A sum of squares for three coupled anharmonic coordinates

(a) A particle in three dimensions has H = −∇² + V with V = 2x⁴ + x²y² + 4x²z² + y²/4 + 4z² (ħ²/2m = 1). E₀ is its lowest energy. Enclose E₀ between a sum of squares and a Gaussian.
(b) As in (a), with V = 2x⁴ + x²y² + 4x²z² + 2y² + 4z².
(c) As in (a), with V = 2x⁴ + x²y² + 4x²z² + 4y² + 4z².

Bounds are rounded outwards (lower ones down, upper ones up). Gaps and percentages come from the rounded numbers as printed.

(a) For any real vector field W, H = ΣAᵢ†Aᵢ + U with Aᵢ = ∂ᵢ + Wᵢ and U = V + div W − |W|². So E₀ ≥ min U.

W = (x/2, y/2, z/2) has div W = 3/2 and |W|² = x²/4 + y²/4 + z²/4, so
  U = 2x⁴ + x²y² + 4x²z² − x²/4 + 15z²/4 + 3/2
    = 2(x² − 1/16)² + x²y² + 4x²z² + 15z²/4 + 191/128
and E₀ ≥ 191/128 > 1.492.

W = (5x/4, y/2, 2z) has div W = 15/4 and |W|² = 25x²/16 + y²/4 + 4z², so
  U = 2x⁴ + x²y² + 4x²z² − 25x²/16 + 15/4
    = 2(x² − 25/64)² + x²y² + 4x²z² + 7055/2048
and E₀ ≥ 7055/2048 > 3.444.

Upper bound. Let ψ² be Gaussian with variances (α, β, δ) and mean 0, so that its kinetic energy is 1/(4α) + 1/(4β) + 1/(4δ). Here ⟨V⟩ = 6α² + αβ + 4αδ + β/4 + 4δ. With α = 1/4, β = 3/4 and δ = 1/4, E₀ ≤ (1 + 1/3 + 1) + (3/8 + 3/16 + 1/4 + 3/16 + 1) = 13/3 < 4.334.

So 3.444 ≤ E₀ ≤ 4.334, a gap of 21% of the zero-point energy. Numerically (uncertified) E₀ ≈ 4.2840. On the same scale the lower bounds 1.492 and 3.444 miss it by 65% and 20%, and the upper by 1.2%.

(b) W = (4x/3, 4y/3, 4z/3) has div W = 4 and |W|² = 16x²/9 + 16y²/9 + 16z²/9, so
  U = 2x⁴ + x²y² + 4x²z² − 16x²/9 + 2y²/9 + 20z²/9 + 4
    = 2(x² − 4/9)² + x²y² + 4x²z² + 2y²/9 + 20z²/9 + 292/81
and E₀ ≥ 292/81 > 3.604.

W = (6x/5, 7y/5, 2z) has div W = 23/5 and |W|² = 36x²/25 + 49y²/25 + 4z², so
  U = 2x⁴ + x²y² + 4x²z² − 36x²/25 + y²/25 + 23/5
    = 2(x² − 9/25)² + x²y² + 4x²z² + y²/25 + 2713/625
and E₀ ≥ 2713/625 > 4.340.

Upper bound. Here ⟨V⟩ = 6α² + αβ + 4αδ + 2β + 4δ. With α = 1/4, β = 1/3 and δ = 1/4, E₀ ≤ (1 + 3/4 + 1) + (3/8 + 1/12 + 1/4 + 2/3 + 1) = 41/8 = 5.125.

So 4.340 ≤ E₀ ≤ 5.125, a gap of 15% of the zero-point energy. Numerically (uncertified) E₀ ≈ 5.0840. On the same scale the lower bounds 3.604 and 4.340 miss it by 29% and 15%, and the upper by 0.81%.

(c) W = (5x/3, 5y/3, 5z/3) has div W = 5 and |W|² = 25x²/9 + 25y²/9 + 25z²/9, so
  U = 2x⁴ + x²y² + 4x²z² − 25x²/9 + 11y²/9 + 11z²/9 + 5
    = 2(x² − 25/36)² + x²y² + 4x²z² + 11y²/9 + 11z²/9 + 2615/648
and E₀ ≥ 2615/648 > 4.03.

W = (4x/3, 2y, 2z) has div W = 16/3 and |W|² = 16x²/9 + 4y² + 4z², so
  U = 2x⁴ + x²y² + 4x²z² − 16x²/9 + 16/3
    = 2(x² − 4/9)² + x²y² + 4x²z² + 400/81
and E₀ ≥ 400/81 > 4.93.

Upper bound. Here ⟨V⟩ = 6α² + αβ + 4αδ + 4β + 4δ. With α = 1/4, β = 1/4 and δ = 1/4, E₀ ≤ (1 + 1 + 1) + (3/8 + 1/16 + 1/4 + 1 + 1) = 91/16 < 5.69.

So 4.93 ≤ E₀ ≤ 5.69, a gap of 13% of the zero-point energy. Numerically (uncertified) E₀ ≈ 5.646. On the same scale the lower bounds 4.03 and 4.93 miss it by 29% and 13%, and the upper by 0.78%.